Confining the equilibrium size of ¹A₁ in two electrons on three charges 5/4 (isosceles triangle with apex angle 75°)

Two electrons move in the continuum around fixed point charges: X(1) and X(3) are each a distance R from X(2), at an angle of 75°. In atomic units Ĥ = h₁ + h₂ + 1/r₁₂ + C/R, with h = −∇²/2 − (5/4)/r_X(1) − (5/4)/r_X(2) − (5/4)/r_X(3). Here C/R is the centres' exact repulsion, so C is 2·(25/16)/1 + (25/16)/1.218 ≈ 4.408. The point group is C2v, with X(1) at (0, 0.61, −0.26)R, X(2) at (0, 0, 0.53)R and X(3) at (0, −0.61, −0.26)R. E(R) is the lowest level in ¹A₁ (totally symmetric). Where is its minimum, with the shape held fixed?

Bounds are rounded outwards (lower ones down, upper ones up), C is rounded down in the bound for small R, and each chord's constant term comes from its rounded slope. Gaps and percentages come from the printed numbers, and the gaps are rounded up.

At each size, h is replaced by certified lower bounds on its levels, and 1/r₁₂ by the smaller (Q r₁₂ Q)⁻¹ on a set Q of orbital pairs. That is Bazley's lower bound on E, and it also gives a ρ below the next level. A normalized ψ of K correlated Gaussians gives the upper bound λ, with residual r = (Ĥ − λ)ψ. For a shift c that makes Ĥ + c positive, (Ĥ − E)(Ĥ − ρ)/(Ĥ + c) ≥ 0. This weighted form of Temple's inequality puts E within the gap μ(ρ + c)/(ρ − λ) of λ, for a certified μ ≥ ⟨r|(Ĥ + c)⁻¹|r⟩, rounded up far enough to cover the rounding of λ. An uncertified scan with a small basis locates the well and guides the choice of sizes. At R = 1.68, where ρ = −0.836 and c = 4.476:

K | λ | weighted gap
8 | −1.646 | 0.0278·3.64/0.810 ≤ 0.125
16 | −1.6560 | 0.00736·3.64/0.8200 ≤ 0.0327
32 | −1.65860 | 0.00115·3.64/0.82260 ≤ 0.00509
64 | −1.658993 | 0.000132·3.64/0.822993 ≤ 0.000584
128 | −1.6590359 | 1.45×10⁻⁵·3.64/0.8230359 ≤ 0.0000642
256 | −1.65904051 | 1.74×10⁻⁶·3.64/0.82304051 ≤ 0.00000770

The well's lowest upper bound is U = −1.65904051, at R = 1.68. Other sizes, each with its own c, can do with fewer Gaussians where they lie well above that:

R | Bazley | ρ | K | λ | weighted gap | best lower bound L | seconds
0.7 | −0.6974 | 1.260 | 8 | −0.6285 | 0.0208·7.363/1.8885 ≤ 0.0811 | −0.6974 | 5.1
1.3 | −1.6373 | −0.495 | 32 | −1.60274 | 0.000871·4.914/1.10774 ≤ 0.00387 | −1.60661 | 7.9
1.58 | −1.6834 | −0.768 | 128 | −1.6561118 | 1.34×10⁻⁵·3.742/0.8881118 ≤ 0.0000565 | −1.6561683 | 23
1.655 | −1.6836 | −0.821 | 256 | −1.65882630 | 1.72×10⁻⁶·3.816/0.83782630 ≤ 0.00000784 | −1.65883414 | 63
1.675 | −1.6838 | −0.835 | 256 | −1.65902243 | 1.74×10⁻⁶·3.634/0.82402243 ≤ 0.00000768 | −1.65903011 | 59
1.68 | −1.6831 | −0.836 | 256 | −1.65904051 | 1.74×10⁻⁶·3.64/0.82304051 ≤ 0.00000770 | −1.65904821 | 76
1.694 | −1.6829 | −0.846 | 256 | −1.65902810 | 1.58×10⁻⁶·3.652/0.81302810 ≤ 0.00000710 | −1.65903520 | 63
1.71 | −1.6824 | −0.856 | 256 | −1.65890430 | 1.78×10⁻⁶·3.667/0.80290430 ≤ 0.00000813 | −1.65891243 | 57
1.77 | −1.6799 | −0.891 | 128 | −1.6574944 | 1.44×10⁻⁵·3.519/0.7664944 ≤ 0.0000662 | −1.6575606 | 26
2 | −1.6607 | −1.001 | 64 | −1.642190 | 0.000147·3.495/0.641190 ≤ 0.000802 | −1.642992 | 8.7
2.8 | −1.5637 | −1.220 | 16 | −1.5517 | 0.00827·3.306/0.3317 ≤ 0.0825 | −1.5637 | 6.6
4.7 | −1.4656 | −1.411 | 8 | −1.445 | 0.0330·3.352/0.034 ≤ 3.254 | −1.4656 | 3.5
5 | −1.4714 | −1.431 | 16 | −1.457 | 0.00565·3.388/0.026 ≤ 0.737 | −1.4714 | 6.7
5.1 | −1.4668 | −1.429 | 128 | −1.46008 | 9.91×10⁻⁶·3.407/0.03108 ≤ 0.00109 | −1.46117 | 16
5.5 | −1.4631 | −1.438 | 8 | −1.443 | 0.00603·3.461/0.005 ≤ 4.174 | −1.4631 | 3.5
7.6 | −1.4830 | −1.478 | 8 | −1.4741 | no bound | −1.4830 | 4.0
9 | −1.4939 | −1.491 | 8 | −1.4874 | no bound | −1.4939 | 4.0

Scaling lengths by R turns R²Ĥ into a kinetic energy plus R times a fixed potential, so R²E is concave and lies above its chords. Between sizes a and b, R²(E − U) is therefore at least its own chord less |U|(R − a)(b − R). Give each size with L > U the reach w = R√((L − U)/|U|), rounded down. By Cauchy–Schwarz, E stays above U between two sizes whose reaches add up to more than the step between them:

R | L − U | w | w + next w, against the step
0.7 | 0.96164051 | 0.532 | 0.763 > 0.6
1.3 | 0.05243051 | 0.231 | 0.2967 > 0.28
1.58 | 0.00287221 | 0.0657 | 0.0841 > 0.075
1.655 | 0.00020637 | 0.0184 | 0.02259 > 0.02
1.675 | 0.00001040 | 0.00419 | —
1.68 | −0.00000770 | no reach | —
1.694 | 0.00000531 | 0.00303 | 0.01803 > 0.016
1.71 | 0.00012808 | 0.015 | 0.0678 > 0.06
1.77 | 0.00147991 | 0.0528 | 0.2488 > 0.23
2 | 0.01604851 | 0.196 | 0.867 > 0.8
2.8 | 0.09534051 | 0.671 | 2.271 > 1.9
4.7 | 0.19344051 | 1.6 | 3.28 > 0.3
5 | 0.18764051 | 1.68 | 3.44 > 0.1
5.1 | 0.19787051 | 1.76 | 3.65 > 0.4
5.5 | 0.19594051 | 1.89 | 4.36 > 2.1
7.6 | 0.17604051 | 2.47 | 5.3 > 1.4
9 | 0.16514051 | 2.83 | —

For small R, uniting the centres and dropping the electrons' repulsion (1s², charge 15/4) gives E ≥ −14.0625 + 4.4083/R, which is at least 0.63 up to R = 0.3. Its reach there is 0.352, and 0.884 > 0.4 joins it to R = 0.7. Over R ≤ 9, then, E is lowest between R = 1.675 and 1.694 (±0.56%), which proves a local minimum. The chords there, rounded down to R²E ≥ 4.68562435 − 5.57626311R and 4.71703840 − 5.59496195R, keep E above −1.6590483 and −1.6590707, so that minimum is in [−1.6590707, −1.65904051]. E is at least −1.46117 at R = 5.1 and down to −1.4874 or less at 9, so a barrier separates the well from the latter size. Scaling a trial function of kinetic energy T from its own size a gives E(R) ≤ T(a/R)² + (λ − T)(a/R). That is weakest between R = 2.8 and 4.7, where T = 1.2637 and 1.4084, and keeps E below −1.381 all the way. So the barrier is between 0.19787051 and 0.2780707 high. The minimum is between 0.09654051 and 0.0965707 below separated centres with one 1s electron on a charge 5/4 and one 1s electron on another charge 5/4 (−25/32 − 25/32 = −1.5625), a depth known to ±0.016%. Other ways of breaking up, or of changing shape, may lie lower. Bazley's bounds alone first exceed U at R = 1.3 and 2.8, going outwards.